Driven Jaynes–Cummings model: lowest level of a sector

A doublet (σz = ±1, σ₊ = σ₋† = |↑⟩⟨↓|) couples to an untruncated oscillator a. In units of a's quantum,
H = a†a + 2.5σz + 1.5(aσ₊ + a†σ₋) + 1.5(σ₊ + σ₋).
Enclose the lowest energy E among the states that H connects to |0,↓⟩ (no quanta).

Bounds are rounded outwards (lower ones down, upper ones up). Gaps, misses and percentage errors come from the printed numbers.

aσ₊ annihilates |0,↓⟩, and σ₊ and a†σ₋ alternately generate |0,↓⟩, |0,↑⟩, |1,↓⟩, |1,↑⟩, |2,↓⟩, …. In this chain d(n) = ⟨n|H|n⟩ and β(n) = ⟨n−1|H|n⟩², counting sites from 0.
|j,↓⟩: d(2j) = j − 2.5, β(2j) = 2.25j.
|j,↑⟩: d(2j+1) = j + 2.5, β(2j+1) = 2.25.
Thus d = −2.5, 2.5, −1.5, 3.5, −0.5, 4.5, 0.5, 5.5, … and β = 0, 2.25, 2.25, 2.25, 4.5, 2.25, 6.75, 2.25, ….

For any weight q > 0, a link can lower the energy by at most qψ(n)² + (β/q)ψ(n−1)², by a completed square. So H ≥ diag R, with R(n) = d(n) − q(n) − β(n+1)/q(n+1) and q(0) = 0. The weights q(2j) = j and q(2j+1) = 3 give
R(2j) = j − 2.5 − j − 0.75 = −3.25,
R(2j+1) = j + 2.5 − 3 − 2.25 = j − 2.75.
So R = −3.25, −2.75, −3.25, −1.75, −3.25, … and E ≥ R(0) = −3.25.

Now keep sites 0 to 7 exact. For the tail, q(2j) = 0.9j and q(2j+1) = 5 give
R(2j) = j − 2.5 − 0.9j − 0.45 = 0.1j − 2.95,
R(2j+1) = j + 2.5 − 5 − 2.5 = j − 5.
Beyond site 7, R(n) ≥ R(8) = −2.55 ≥ x = −3.122, so there the pivots of H − x, eliminated inwards by p(n) = d(n) − x − β(n+1)/p(n+1), are at least q(n). From q(8) = 3.6, rounding down:
p(7): 8.622 − 9/3.6 → 6.122
p(6): 3.622 − 2.25/6.122 → 3.254
p(5): 7.622 − 6.75/3.254 → 5.547
p(4): 2.622 − 2.25/5.547 → 2.216
p(3): 6.622 − 4.5/2.216 → 4.591
p(2): 1.622 − 2.25/4.591 → 1.131
p(1): 5.622 − 2.25/1.131 → 3.632
p(0): 0.622 − 2.25/3.632 → 0.002
All are positive, so E ≥ −3.122. The state ψ = (100, −41, 55, −18, 17, −5, 4, −1) has Σψ² = 15361 and Σdψ² = −25000 + 4202.5 − 4537.5 + 1134 − 144.5 + 112.5 + 8 + 5.5 = −24219.5, and the links subtract 2(4100√2.25 + 2255√2.25 + 990√2.25 + 306√4.5 + 85√2.25 + 20√6.75 + 4√2.25) ≥ 23704, so ⟨H⟩ ≤ (−24219.5 − 23704)/15361 ≤ −3.119.

The coupling lowers the level by S = d(0) − E ≈ 0.620. Each row is a separate certificate, whose pivots keep more digits than the worked ones.
last site kept | lower (pivots) | upper (chain cut there) | gap/S | time
1 | −4.00 (tail) | −2.91 | 1.8 | 2 ms
2 | −4.00 (tail) | −3.04 | 1.5 | 2 ms
4 | −3.1210 | −3.1140 | 0.011 | 3 ms
6 | −3.12019 | −3.11982 | 6.0e-4 | 3 ms
9 | −3.1200873 | −3.1200853 | 3.2e-6 | 3 ms
11 | −3.120086831 | −3.120086808 | 3.7e-8 | 3 ms
(tail): set by the least R further out.

The bound −3.25 misses by 21% of S, of which 70% is ⟨R⟩ − R(0) and 30% the dropped squares. Uncertified, ⟨a†a⟩ ≈ 0.261 and ⟨σz⟩ ≈ −0.733.

Second-order perturbation theory about site 0 gives −2.5 − 2.25/5 ≈ −2.950, which is too high by 27% of S. Fourth order adds (2.25/5²)(2.25/5 − 2.25/1) ≈ −0.162, and the sum, −3.112, is too high by 1.3% of S.

With the couplings scaled by λ, new round weights, and the miss and S taken from each row's upper bound:
λ | bound from the least R | E | its miss/S
0.25 | −2.5563 | [−2.5288, −2.5287] | 96%
0.5 | −2.6875 | [−2.6231, −2.6230] | 52%
1.5 | −5.38 | [−4.20, −4.19] | 70%
2 | −8.13 | [−5.76, −5.75] | 73%
3 | −19.00 | [−9.95, −9.94] | 122%